Three lower bounds compared for a Hulthén potential with exponential terms

(a) A particle in three dimensions has H = −∇² + V with V = −1/(e^r − 1) − 10e^(−r) − 4e^(−2r) (ħ²/2m = 1). E₀ is its lowest energy. Bound E₀ by a solvable potential, by a factorization and by Temple's inequality.
(b) As in (a), with V = −1/(e^r − 1) − 16e^(−r) − 4e^(−2r).

Bounds are rounded outwards (lower ones down, upper ones up), and energy variances are rounded up. Gaps, percentages and ratios of misses come from the rounded numbers as printed.

(a) The ground state has no node, so work among s states. On u = rψ, with u(0) = 0, H acts as −u″ + Vu. Put z = 1 − e^(−r) ∈ (0, 1), so that z′ = 1 − z and V = −1/z − 13 + 18z − 4z².

The Hulthén potential V₀ = −4/z has levels eₙ = −(4 + (n + 1)²)²/(2n + 2)² while (n + 1)² < 4, and a continuum from −4. Since
  z(V − V₀ − 7/8) = 3 − 111z/8 + 18z² − 4z³ = (z − 1/2)²(143/16 − 4z) + (81/16)(z − 7/18)² ≥ 0
min–max gives E₀ ≥ −25/4 + 7/8 = −43/8.

For real W(r), integrating ‖u′ + Wu‖² by parts gives H = A†A + U, with A = d/dr + W and U = V + W′ − W² (it is enough to treat u that vanish near r = 0). As A†A ≥ 0, E₀ ≥ inf U, and a number lies under U if the difference can be written with no negative term. With W = a/z + b + kz, U = −(a² + a)/z² + (−2ab + a − 1)/z − 2ak − b² + k − 13 + (−2bk − k + 18)z − (k² + 4)z², and inf U is largest near a = −1.00, b = 1.49 and k = 1.60. For W = −1/z + 7/5 + 17z/10,
  W′ = 1/z² − 1/z + 17/10 − 17z/10 and W² = 1/z² − 14/(5z) − 36/25 + 119z/25 + 289z²/100
  U = 4/(5z) − 493/50 + 577z/50 − 689z²/100
  z(U + 111/25) = 4/5 − 271z/50 + 577z²/50 − 689z³/100 = (z − 1/3)²(521/75 − 689z/100) + (19/675 − 7z/300) ≥ 0
so E₀ ≥ −111/25 = −4.44.

Let E₁ be the bottom of the rest of the spectrum in this sector. The Hulthén potential V₀ = −7/z has levels eₙ = −(7 + (n + 1)²)²/(2n + 2)² while (n + 1)² < 7, and a continuum from −7. Since
  z(V − V₀ − 31/5) = 6 − 96z/5 + 18z² − 4z³ = (z − 2/3)²(14/3 − 4z) + 8(z − 7/10)² + 4/675 ≥ 0
min–max gives E₁ ≥ −121/16 + 31/5 = −109/80 > −3/2. If E₁ ≥ ρ, then (H − E₀)(H − ρ) ≥ 0, so a state of mean energy η < ρ and variance σ² gives Temple's bounds η − σ²/(ρ − η) ≤ E₀ ≤ η.

For u = φ = z e^(−r), (H + 17)u = (2/z + 18z − 4z²)φ. Averaging over the normalized φ², ⟨zⁿ⁺¹⟩/⟨zⁿ⟩ = (n + 3)/(n + 5), so ⟨1/z²⟩ = 6, ⟨1/z⟩ = 2, ⟨z⟩ = 3/5, ⟨z²⟩ = 2/5, ⟨z³⟩ = 2/7 and ⟨z⁴⟩ = 3/14. Then
  (u, (H + 17)u) = ⟨2/z + 18z − 4z²⟩ = 4 + 54/5 − 8/5 = 66/5
  ‖(H + 17)u‖² = ⟨4/z² + 72 − 16z + 324z² − 144z³ + 16z⁴⟩ = 24 + 72 − 48/5 + 648/5 − 288/7 + 24/7 = 1248/7
so η = −17 + 66/5 = −19/5 and σ² = 1248/7 − (66/5)² = 708/175. Thus E₀ ≥ −19/5 − (708/175)/(−3/2 + 19/5) = −895/161 > −5.56.

So −4.44 ≤ E₀ ≤ −3.80, a gap of 16% of the binding energy. Numerically (uncertified) E₀ ≈ −4.105. On the same scale the lower bounds −5.38, −4.44 and −5.56 miss it by 31%, 8.2% and 35%, and the upper by 7.4%. Here the factorization comes 1.275/0.335 ≈ 3.8 times closer than the solvable potential.

(b) Put z = 1 − e^(−r) ∈ (0, 1), so that z′ = 1 − z and V = −1/z − 19 + 24z − 4z².

The Hulthén potential V₀ = −4/z has levels eₙ = −(4 + (n + 1)²)²/(2n + 2)² while (n + 1)² < 4, and a continuum from −4. Since
  z(V − V₀ + 8/3) = 3 − 49z/3 + 24z² − 4z³ = (z − 3/8)²(21 − 4z) + (3/64 − z/48) ≥ 0
min–max gives E₀ ≥ −25/4 − 8/3 = −107/12.

With W = a/z + bz + kz², U = −(a² + a)/z² + (a − 1)/z − 2ab + b − 19 + (−2ak − b + 2k + 24)z − (b² + 2k + 4)z² − 2bkz³ − k²z⁴, and inf U is largest near a = −0.824, b = 6.64 and k = −3.84. For W = −5/(6z) + 20z/3 − 15z²/4,
  W′ = 5/(6z²) − 5/(6z) + 20/3 − 85z/6 + 15z²/2 and W² = 25/(36z²) − 100/9 + 25z/4 + 400z²/9 − 50z³ + 225z⁴/16
  U = 5/(36z²) − 11/(6z) − 11/9 + 43z/12 − 737z²/18 + 50z³ − 225z⁴/16
  z²(U + 121/16) = 5/36 − 11z/6 + 913z²/144 + 43z³/12 − 737z⁴/18 + 50z⁵ − 225z⁶/16 = (z − 1/6)²[(z − 3/5)²[z(455/16 − 225z/16) + 7913/576] + 2807/57600 + 193z/2160] + 13/82944 + 157z/62208 ≥ 0
so E₀ ≥ −121/16 > −7.563.

The Hulthén potential V₀ = −9/z has levels eₙ = −(9 + (n + 1)²)²/(2n + 2)² while (n + 1)² < 9, and a continuum from −9. Since
  z(V − V₀ − 43/6) = 8 − 157z/6 + 24z² − 4z³ = (z − 2/3)²(50/3 − 4z) + 2(z − 13/24)² + 5/864 ≥ 0
min–max gives E₁ ≥ −169/16 + 43/6 = −163/48 > −7/2.

For u = (1 + 2z)φ with φ = z e^(−2r), (H + 7)u = (5 − 32z + 44z² − 8z³)φ. Averaging over the normalized φ², ⟨zⁿ⁺¹⟩/⟨zⁿ⟩ = (n + 3)/(n + 7), so ⟨z⟩ = 3/7, ⟨z²⟩ = 3/14, ⟨z³⟩ = 5/42, ⟨z⁴⟩ = 1/14, ⟨z⁵⟩ = 1/22 and ⟨z⁶⟩ = 1/33. Then
  ‖u‖² = ⟨1 + 4z + 4z²⟩ = 1 + 12/7 + 6/7 = 25/7
  (u, (H + 7)u) = ⟨5 − 22z − 20z² + 80z³ − 16z⁴⟩ = 5 − 66/7 − 30/7 + 200/21 − 8/7 = −1/3
  ‖(H + 7)u‖² = ⟨25 − 320z + 1464z² − 2896z³ + 2448z⁴ − 704z⁵ + 64z⁶⟩ = 25 − 960/7 + 2196/7 − 7240/21 + 1224/7 − 32 + 64/33 = 53/33
so η = −7 + (−1/3)/(25/7) = −532/75 and σ² = (53/33)/(25/7) − (7/75)² < 0.441. Thus E₀ ≥ −532/75 − 0.441/(−7/2 + 532/75) = −23813/3300 > −7.217.

So −7.217 ≤ E₀ ≤ −7.093, a gap of 1.7% of the binding energy. Numerically (uncertified) E₀ ≈ −7.1418. On the same scale the lower bounds −8.917, −7.563 and −7.217 miss it by 25%, 5.9% and 1.1%, and the upper by 0.68%. Here Temple's inequality comes 0.4212/0.0752 ≈ 5.6 times closer than the factorization.